Bounds on the spin states of a linear bridge between formally t₂g³ and t₂g⁴ ions

The cluster has eight orbitals and 11 electrons, with model parameters in eV:
- ion A: orbitals xz, yz and xy at ε = −17, with xy raised by 1; U = 8, J = 1
- ligand L: orbitals x and y at ε = −6; U = 4, J = 1.2
- ion B: orbitals xz, yz and xy at ε = −21, with xy raised by 1; U = 8, J = 1
Each atom has Σ εᵢnᵢ + U Σ nᵢ↑nᵢ↓, plus Kanamori's (U − 5J/2)nᵢnⱼ − 2J Sᵢ·Sⱼ + J(c†ᵢ↑c†ᵢ↓cⱼ↓cⱼ↑ + h.c.) for each pair of its orbitals. The hopping −t Σσ (c†ᵢσ cⱼσ + h.c.) has t = 0.7 for A(xz)–L(x), A(yz)–L(y), B(xz)–L(x) and B(yz)–L(y).

E(S) is this finite model's lowest energy with total spin S, measured from −95 eV, the rounded minimum without hopping. Which spin is lowest, and how much of the Hilbert space does a proof need?

Bounds are rounded outwards (lower ones down, upper ones up, after a tiny safety margin that can shift even round values). Unless stated otherwise, differences and percentages come from the printed numbers.

Write n(s) for an atom with n electrons and spin s. The atomic multiplets used below are
- A: 3(3/2) at −35; 3(1/2) at −32 and −30; 4(1) at −32; 5(1/2) at −24
- L: 2(1) at −11.6; 2(0) at −9.2 and −6.8; 3(1/2) at −12; 4(0) at −12
- B: 3(3/2) at −47; 3(1/2) at −44 and −42; 4(1) at −48; 4(0) at −46; 5(1/2) at −44

Sort the states of spin S into classes by the multiplet on each atom. If a state's parts have lengths xₖ, then ⟨H⟩ ≥ Σ fₖxₖ² − 2Σ τₖₗxₖxₗ, where fₖ is class k's atomic energy and τₖₗ, for l < k, is the norm of the hopping between two classes. So this comparison matrix's lowest eigenvalue bounds E(S) from below. H also conserves the parity of the electron count in each of {A(xz), L(x), B(xz)}, {A(yz), L(y), B(yz)}, A(xy) and B(xy), so each parity sector can have its own matrix, and E(S) is at least the least of their bounds. Numerically a lowest state lies in (odd, even, odd, odd) for S = 1/2 and (even, odd, odd, odd) for S = 3/2 and 5/2. There the matrix has 37 classes for S = 1/2, 28 classes for S = 3/2 and seven classes for S = 5/2, of which the table lists the main ones.

class | A L B | f | τ to earlier rows, S = 1/2 | τ to earlier rows, S = 3/2 | τ to earlier rows, S = 5/2 | x² at the bound, S = 1/2 | true weight
1 | 3(3/2) 4(0) 4(1) | 0 | – | – | – | 0.780 | 0.885
2 | 3(3/2) 4(0) 4(0) | 2 | no such state | – | no such state | – | –
3 | 3(1/2) 4(0) 4(1) | 3 | – | – | no such state | 0.012 | <10⁻⁵
4 | 4(1) 3(1/2) 4(1) | 3 | 0.990 to 1, 0.857 to 3 | 0.990 to 1, 0.857 to 3 | 0.990 to 1 | 0.154 | 0.086
5 | 3(3/2) 3(1/2) 5(1/2) | 4 | 0.700 to 1 | 0.700 to 1, 0.700 to 2 | 0.700 to 1 | 0.025 | 0.026
6 | 4(1) 4(0) 3(3/2) | 4 | 0.990 to 4 | 0.990 to 4 | 0.990 to 4 | 0.008 | 0.0002
7 | 3(1/2) 4(0) 4(1) | 5 | 0.857 to 4 | 0.857 to 4 | no such state | 0.004 | <10⁻⁵
8 | 4(1) 3(1/2) 4(0) | 5 | – | 0.990 to 2 | no such state | 0.001 | 0.00005
9 | 4(1) 4(0) 3(1/2) | 7 | 0.857 to 4, 0.857 to 8 | 0.857 to 4, 0.857 to 8 | no such state | 0.002 | 0.0006
10 | 4(1) 2(1) 5(1/2) | 7.4 | 0.990 to 4, 0.404 to 5, 0.857 to 8 | 0.990 to 4, 0.700 to 5, 0.857 to 8 | 0.990 to 4, 0.700 to 5 | 0.004 | 0.0004
11 | 4(1) 4(0) 3(1/2) | 9 | 0.857 to 4, 0.495 to 8 | 0.857 to 4, 0.495 to 8 | no such state | 0.001 | 0.0002
12 | 4(1) 2(0) 5(1/2) | 9.8 | 0.857 to 4, 0.808 to 5, 0.495 to 8 | 0.857 to 4, 0.808 to 5, 0.495 to 8 | no such state | 0.003 | 0.0009
13 | 5(1/2) 2(1) 4(1) | 11.4 | 0.990 to 4 | 0.990 to 4 | 0.990 to 4 | 0.001 | 0.0006
14 | 4(1) 2(0) 5(1/2) | 12.2 | 0.857 to 4, 0.572 to 5, 0.495 to 8 | 0.857 to 4, 0.572 to 5, 0.495 to 8 | no such state | 0.001 | 0.0003
the rest | … | … | … | … | … | 0.004 | 0.0002

With their entries unrounded, the whole matrices' lowest eigenvalues are at least −0.5645, −0.5776 and −0.4464. Next, keep all states below a cut in f. Alone they give an upper bound. Keeping their coupling to the rest, whose own block is replaced by floors from its comparison matrix, gives a lower bound. For S = 1/2 the cuts keep 2, 7, 118, 378 and 662 of 1008 states. The last row is a verified diagonalization, and the others took 5.4 s in all.

method | E(1/2) | E(3/2) | E(5/2)
classes by charge alone | ≥ −0.7821 | ≥ −0.7613 | ≥ −0.5484
classes by multiplet | ≥ −0.5645 | ≥ −0.5776 | ≥ −0.4464
classes by multiplet and parity | ≥ −0.5645 | ≥ −0.5776 | ≥ −0.4464
cut at 1 eV | [−0.565, 0.001] | [−0.578, 0.001] | [−0.447, 0.001]
cut at 3 eV | [−0.565, 0.001] | [−0.578, 0.001] | [−0.447, 0.001]
cut at 6 eV | [−0.4693, −0.4001] | [−0.4474, −0.4016] | [−0.4197, −0.4041]
cut at 10 eV | [−0.4332, −0.4166] | [−0.4277, −0.4151] | [−0.4197, −0.4126]
cut at 16 eV | [−0.4290, −0.4287] | [−0.4256, −0.4253] | [−0.4197, −0.4196]
all states | [−0.42897, −0.42896] | [−0.42554, −0.42553] | [−0.41966, −0.41965]

For S = 1/2 the multiplet bound in the sector shown misses the last row's upper end by 0.13554 eV, or 32% of |E(1/2)|, which measures the gain from hopping. Making the true state's couplings between classes all negative accounts for 0.1% of the unrounded slack; that part is interference around loops of classes. The ground state is a doublet, and the quartet is 3.42 to 3.44 meV higher. Given its upper bound, the rows down to the cut at 10 eV already exclude the other spins shown. Comparing the bounds by multiplet and parity with each other would wrongly favour S = 3/2. Successive intervals from S = 1/2 are in the ratio 1 : 1.71, where a Heisenberg coupling gives 1 : 5/3 and pure double exchange gives equal ones.

With every hopping scaled, the bound by multiplet and parity and a numerical eigenvector give these brackets.

factor | E(1/2) | E(3/2) | E(5/2) | width/|E(1/2)|
0.25 | [−0.02848, −0.02798] | [−0.02853, −0.02796] | [−0.02808, −0.02793] | 1.8%
0.5 | [−0.1189, −0.1108] | [−0.1198, −0.1106] | [−0.1123, −0.1101] | 7.3%
1.5 | [−1.560, −0.923] | [−1.587, −0.910] | [−0.984, −0.885] | 69%
2 | [−3.076, −1.564] | [−3.060, −1.535] | [−1.681, −1.468] | 97%